Anticommuting sets for the XYZ model on an open chain of four sites

Each site has a spin ½ with Pauli matrices X, Y, Z, and a string is a product of these. Enclose the lowest eigenvalue E₀ of
  (a) H = −2X₁X₂ − X₂X₃ − 2X₃X₄ − Y₁Y₂ − 2Y₂Y₃ − Y₃Y₄ + 3Z₁Z₂ + Z₂Z₃ + 3Z₃Z₄
  (b) H = −4X₁X₂ − 2X₂X₃ − 4X₃X₄ − 3Y₁Y₂ − Y₂Y₃ − 3Y₃Y₄ + 4Z₁Z₂ + 4Z₂Z₃ + 4Z₃Z₄

Bounds are rounded outwards (lower ones down, upper ones up). Percentages come from the rounded numbers as printed.

(a) Giving each term its own lowest eigenvalue, E₀ ≥ −16. These terms anticommute:
  X₁X₂ with Y₂Y₃, Z₂Z₃
  X₂X₃ with Y₁Y₂, Y₃Y₄, Z₁Z₂, Z₃Z₄
  X₃X₄ with Y₂Y₃, Z₂Z₃
  Y₁Y₂ with Z₂Z₃
  Y₂Y₃ with Z₁Z₂, Z₃Z₄
  Y₃Y₄ with Z₂Z₃
A sum Σ aP of mutually anticommuting strings squares to Σ a², so it is at least −√(Σ a²). Splitting the terms into such groups,
  3Z₁Z₂ − X₂X₃ ≥ −√(9 + 1) = −√10
  Z₂Z₃ − 2X₃X₄ ≥ −√(1 + 4) = −√5
  −2Y₂Y₃ + 3Z₃Z₄ ≥ −√(4 + 9) = −√13
  −2X₁X₂ − Y₁Y₂ − Y₃Y₄ ≥ −4 (term by term)
and E₀ ≥ −4 − √5 − √10 − √13 ≥ −13.0039.

Putting a = ⟨P⟩ gives Σ⟨P⟩² ≤ 1 on any such set. These inequalities can be added with weights, even where the sets overlap. The weighted sets
  3 × {X₂X₃, Z₁Z₂}
  1 × {X₁X₂, Z₂Z₃}
  1 × {Y₁Y₂, Z₂Z₃}
  1 × {X₁X₂, Y₂Y₃}
  2 × {X₃X₄, Y₂Y₃}
  3 × {Y₂Y₃, Z₃Z₄}
  1 × {Y₃Y₄, Z₂Z₃}
add up to 2⟨X₁X₂⟩² + 3⟨X₂X₃⟩² + 2⟨X₃X₄⟩² + ⟨Y₁Y₂⟩² + 6⟨Y₂Y₃⟩² + ⟨Y₃Y₄⟩² + 3⟨Z₁Z₂⟩² + 3⟨Z₂Z₃⟩² + 3⟨Z₃Z₄⟩² ≤ 12. By Cauchy–Schwarz, with each squared coupling divided by its coefficient in that sum,
  ⟨H⟩² ≤ 12·(4/2 + 1/3 + 4/2 + 1 + 4/6 + 1 + 9/3 + 1/3 + 9/3) = 160,
so E₀ ≥ −4√10 ≥ −12.6492.

For an upper bound, start from the state with X₁X₂ = X₃X₄ = 1, Z₁Z₂ = Z₃Z₄ = −1. With c = cos θ and s = sin θ, U = exp(iθG/2) has U†PU = cP + i·sPG if P anticommutes with G. Apply U for
  G = Y₂Z₃X₄, c₁ = 40/41, s₁ = −9/41
Only products of the fixed strings have nonzero means in the starting state, so ⟨X₁X₂⟩ = ⟨X₃X₄⟩ = c₁ = 40/41, ⟨X₂X₃⟩ = ⟨Z₂Z₃⟩ = 0, ⟨Y₁Y₂⟩ = ⟨Y₃Y₄⟩ = 1, ⟨Y₂Y₃⟩ = −s₁ = 9/41, ⟨Z₁Z₂⟩ = ⟨Z₃Z₄⟩ = −c₁ = −40/41. This gives ⟨H⟩ = −2·(40/41) − 2·(40/41) − 1 − 2·(9/41) − 1 + 3·(−40/41) + 3·(−40/41) = −500/41 ≤ −12.1951.

Hence −12.6492 ≤ E₀ ≤ −12.1951, a gap of 3.7% of the trial energy's depth below the spectrum's mean (at 0). Numerically (uncertified) E₀ ≈ −12.3962, so the lower bound has 56% of the slack. In the numerical ground state the sets have Σ⟨P⟩² ≈ 0.96, 0.96, 0.98, 0.97, 0.97, 0.98, 0.98. Equality in the bound would need, among other things, ⟨Y₂Y₃⟩ ≈ 0.32, ⟨X₂X₃⟩ ≈ 0.32 and ⟨Z₂Z₃⟩ ≈ −0.32, where that state has 0.22, 0.18 and −0.22.

(b) Term by term, E₀ ≥ −29. Grouping the terms,
  4Z₁Z₂ − 2X₂X₃ ≥ −√(16 + 4) = −2√5
  4Z₂Z₃ − 4X₃X₄ ≥ −√(16 + 16) = −4√2
  −Y₂Y₃ + 4Z₃Z₄ ≥ −√(1 + 16) = −√17
  −4X₁X₂ − 3Y₁Y₂ − 3Y₃Y₄ ≥ −10 (term by term)
and E₀ ≥ −10 − 4√2 − 2√5 − √17 ≥ −24.2521.

The weighted sets
  4 × {X₂X₃, Z₁Z₂}
  1 × {X₂X₃, Y₁Y₂}
  4 × {X₁X₂, Z₂Z₃}
  2 × {Y₁Y₂, Z₂Z₃}
  4 × {X₃X₄, Z₂Z₃}
  1 × {X₂X₃, Z₃Z₄}
  3 × {Y₂Y₃, Z₃Z₄}
  3 × {Y₃Y₄, Z₂Z₃}
add up to 4⟨X₁X₂⟩² + 6⟨X₂X₃⟩² + 4⟨X₃X₄⟩² + 3⟨Y₁Y₂⟩² + 3⟨Y₂Y₃⟩² + 3⟨Y₃Y₄⟩² + 4⟨Z₁Z₂⟩² + 13⟨Z₂Z₃⟩² + 4⟨Z₃Z₄⟩² ≤ 22. By Cauchy–Schwarz,
  ⟨H⟩² ≤ 22·(16/4 + 4/6 + 16/4 + 9/3 + 1/3 + 9/3 + 16/4 + 16/13 + 16/4) = 6930/13,
so E₀ ≥ −23.0885.

For an upper bound, start from the state with X₁X₂ = Y₃Y₄ = 1, Z₁Z₂ = Z₃Z₄ = −1. Apply U for
  G = X₁Y₂Z₃, c₁ = 24/25, s₁ = −7/25
Then ⟨X₁X₂⟩ = ⟨X₃X₄⟩ = ⟨Y₁Y₂⟩ = ⟨Y₃Y₄⟩ = c₁ = 24/25, ⟨X₂X₃⟩ = ⟨Y₂Y₃⟩ = 0, ⟨Z₁Z₂⟩ = ⟨Z₃Z₄⟩ = −1, ⟨Z₂Z₃⟩ = s₁ = −7/25. This gives ⟨H⟩ = −4·(24/25) − 4·(24/25) − 3·(24/25) − 3·(24/25) + 4·(−1) + 4·(−7/25) + 4·(−1) = −22.56.

Hence −23.0885 ≤ E₀ ≤ −22.56, a gap of 2.3% of the trial energy's depth below the spectrum's mean (at 0). Numerically E₀ ≈ −22.7927, so the lower bound has 56% of the slack. In the ground state the sets have Σ⟨P⟩² ≈ 0.99, 0.92, 0.99, 0.98, 0.99, 0.99, 0.98, 0.98. Equality in the bound would need, among other things, ⟨X₂X₃⟩ ≈ 0.32 and ⟨Y₂Y₃⟩ ≈ 0.32, where that state has 0.17 and 0.12.